When does a star of 1 + 30 + 30 relativistic bosons with masses 1, 2 and 6 collapse?

In the 3D continuum, H = Σ √(pᵢ² + mᵢ²) − GΣ mᵢmⱼ/rᵢⱼ, with ħ = c = 1. The bosons are 1 of mass 1 (A), 30 of mass 2 (B) and 30 of mass 6 (C). Bound G*, the coupling beyond which H has no lower bound.

Final and intermediate bounds are rounded outwards (lower ones down, upper ones up), with each t rounded up. Gaps come from the printed bounds.

1. Sharing out the pairs. By Kato's inequality, √(p² + m²) ≥ |p| ≥ 2/(πr) about any point. Split each pair's attraction between its two ends, and call a particle's total its load. Then H ≥ 0 if G times every load is at most 2/π. In units of G, the strengths total 1740 for BB, 15660 for CC, 60 for AB, 180 for AC and 10800 for BC.
Split evenly, each A carries (0.5·60 + 0.5·180) = 120, B carries (1740 + 0.5·60 + 0.5·10800)/30 = 239 and C carries (15660 + 0.5·180 + 0.5·10800)/30 = 705. So G* ≥ 2/(π·705) ≥ 0.000903.
If A takes none of AB, A takes all of AC and B takes all of BC, each A carries 180, B carries (1740 + 60 + 10800)/30 = 420 and C carries (15660)/30 = 522. So G* ≥ 2/(π·522) ≥ 0.001219.

2. A collapsing state. √(p² + m²) ≤ |p| + m, and e^(−ar) has ⟨|p|⟩ = 8a/(3π). Clouds from e^(−ar) and e^(−br) have ⟨1/r₁₂⟩ = ab(a² + 3ab + b²)/(a + b)³, which is 5a/8 at a = b. Put A in a state so wide that only its rest mass counts, B in e^(−λr) and C in e^(−4λr). The kinetic energy is at most the rest mass plus 1200λ/(3π). The attraction is Gλ times 1740·5·1/8 + 15660·5·4/8 + 10800·4·(1² + 3·4 + 4²)/5³ ≥ 50259. If that wins, ⟨H⟩ → −∞ as λ grows, so G* ≤ 1200/(3π·50259) ≤ 0.002534.

Result: 0.001219 ≤ G* ≤ 0.002534. Relative to the upper bound, 0.002534, the gaps are 64.4% (even split) and 51.9% (tuned split).

Below collapse, use √(p² + m²) ≥ t|p| + m√(1 − t²) with t ≥ πG·load/2, so that t|p| cancels each load. From above, ⟨√(p² + m²)⟩ ≤ √(⟨p²⟩ + m²). At G = 0.0009, t = 0.255, 0.594, 0.738 puts the lowest energy above √(1 − 0.255²) + 60·√(1 − 0.594²) + 180·√(1 − 0.738²) ≥ 170.6. Step 2's state at λ = 0.5 puts it below 1 + 30·√(0.5² + 2²) + 30·√(2² + 6²) − 0.0009·0.5·50259 ≤ 230.0, against the rest mass 241.

Second case. The bosons are 1 of mass 1 (A), 30 of mass 4 (B) and 30 of mass 10 (C).

1. Sharing out the pairs. In units of G, the strengths total 6960 for BB, 43500 for CC, 120 for AB, 300 for AC and 36000 for BC.
Split evenly, each A carries (0.5·120 + 0.5·300) = 210, B carries (6960 + 0.5·120 + 0.5·36000)/30 = 834 and C carries (43500 + 0.5·300 + 0.5·36000)/30 = 2055. So G* ≥ 2/(π·2055) ≥ 0.0003097.
If A takes none of AB, A takes all of AC and B takes all of BC, each A carries 300, B carries (6960 + 120 + 36000)/30 = 1436 and C carries (43500)/30 = 1450. So G* ≥ 2/(π·1450) ≥ 0.0004390.

2. A collapsing state. Put A in a state so wide that only its rest mass counts, B in e^(−λr) and C in e^(−3λr). The kinetic energy is at most the rest mass plus 960λ/(3π). The attraction is Gλ times 6960·5·1/8 + 43500·5·3/8 + 36000·3·(1² + 3·3 + 3²)/4³ ≥ 117970. If that wins, ⟨H⟩ → −∞ as λ grows, so G* ≤ 960/(3π·117970) ≤ 0.0008635.

Result: 0.0004390 ≤ G* ≤ 0.0008635. Relative to the upper bound, 0.0008635, the gaps are 64.1% (even split) and 49.2% (tuned split).

At G = 0.0003, t = 0.142, 0.677, 0.684 puts the lowest energy above √(1 − 0.142²) + 120·√(1 − 0.677²) + 300·√(1 − 0.684²) ≥ 308.1. Step 2's state at λ = 1.1 puts it below 1 + 30·√(1.1² + 4²) + 30·√(3.3² + 10²) − 0.0003·1.1·117970 ≤ 402.5, against the rest mass 421.

Third case. The bosons are 1 of mass 3 (A), 30 of mass 6 (B) and 30 of mass 10 (C).

1. Sharing out the pairs. In units of G, the strengths total 15660 for BB, 43500 for CC, 540 for AB, 900 for AC and 54000 for BC.
Split evenly, each A carries (0.5·540 + 0.5·900) = 720, B carries (15660 + 0.5·540 + 0.5·54000)/30 = 1431 and C carries (43500 + 0.5·900 + 0.5·54000)/30 = 2365. So G* ≥ 2/(π·2365) ≥ 0.0002691.
If A takes all of AB, A takes all of AC and B takes 0.76 of BC, each A carries (540 + 900) = 1440, B carries (15660 + 0.76·54000)/30 = 1890 and C carries (43500 + 0.24·54000)/30 = 1882. So G* ≥ 2/(π·1890) ≥ 0.0003368.

2. A collapsing state. Put A in a state so wide that only its rest mass counts, B in e^(−2λr) and C in e^(−3λr). The kinetic energy is at most the rest mass plus 1200λ/(3π). The attraction is Gλ times 15660·5·2/8 + 43500·5·3/8 + 54000·2·3·(2² + 3·2·3 + 3²)/5³ ≥ 181480. If that wins, ⟨H⟩ → −∞ as λ grows, so G* ≤ 1200/(3π·181480) ≤ 0.0007016.

Result: 0.0003368 ≤ G* ≤ 0.0007016. Relative to the upper bound, 0.0007016, the gaps are 61.6% (even split) and 52.0% (tuned split).

At G = 0.0002, t = 0.453, 0.594, 0.592 puts the lowest energy above 3·√(1 − 0.453²) + 180·√(1 − 0.594²) + 300·√(1 − 0.592²) ≥ 389.2. Step 2's state at λ = 0.8 puts it below 3 + 30·√(1.6² + 6²) + 30·√(2.4² + 10²) − 0.0002·0.8·181480 ≤ 468.8, against the rest mass 483.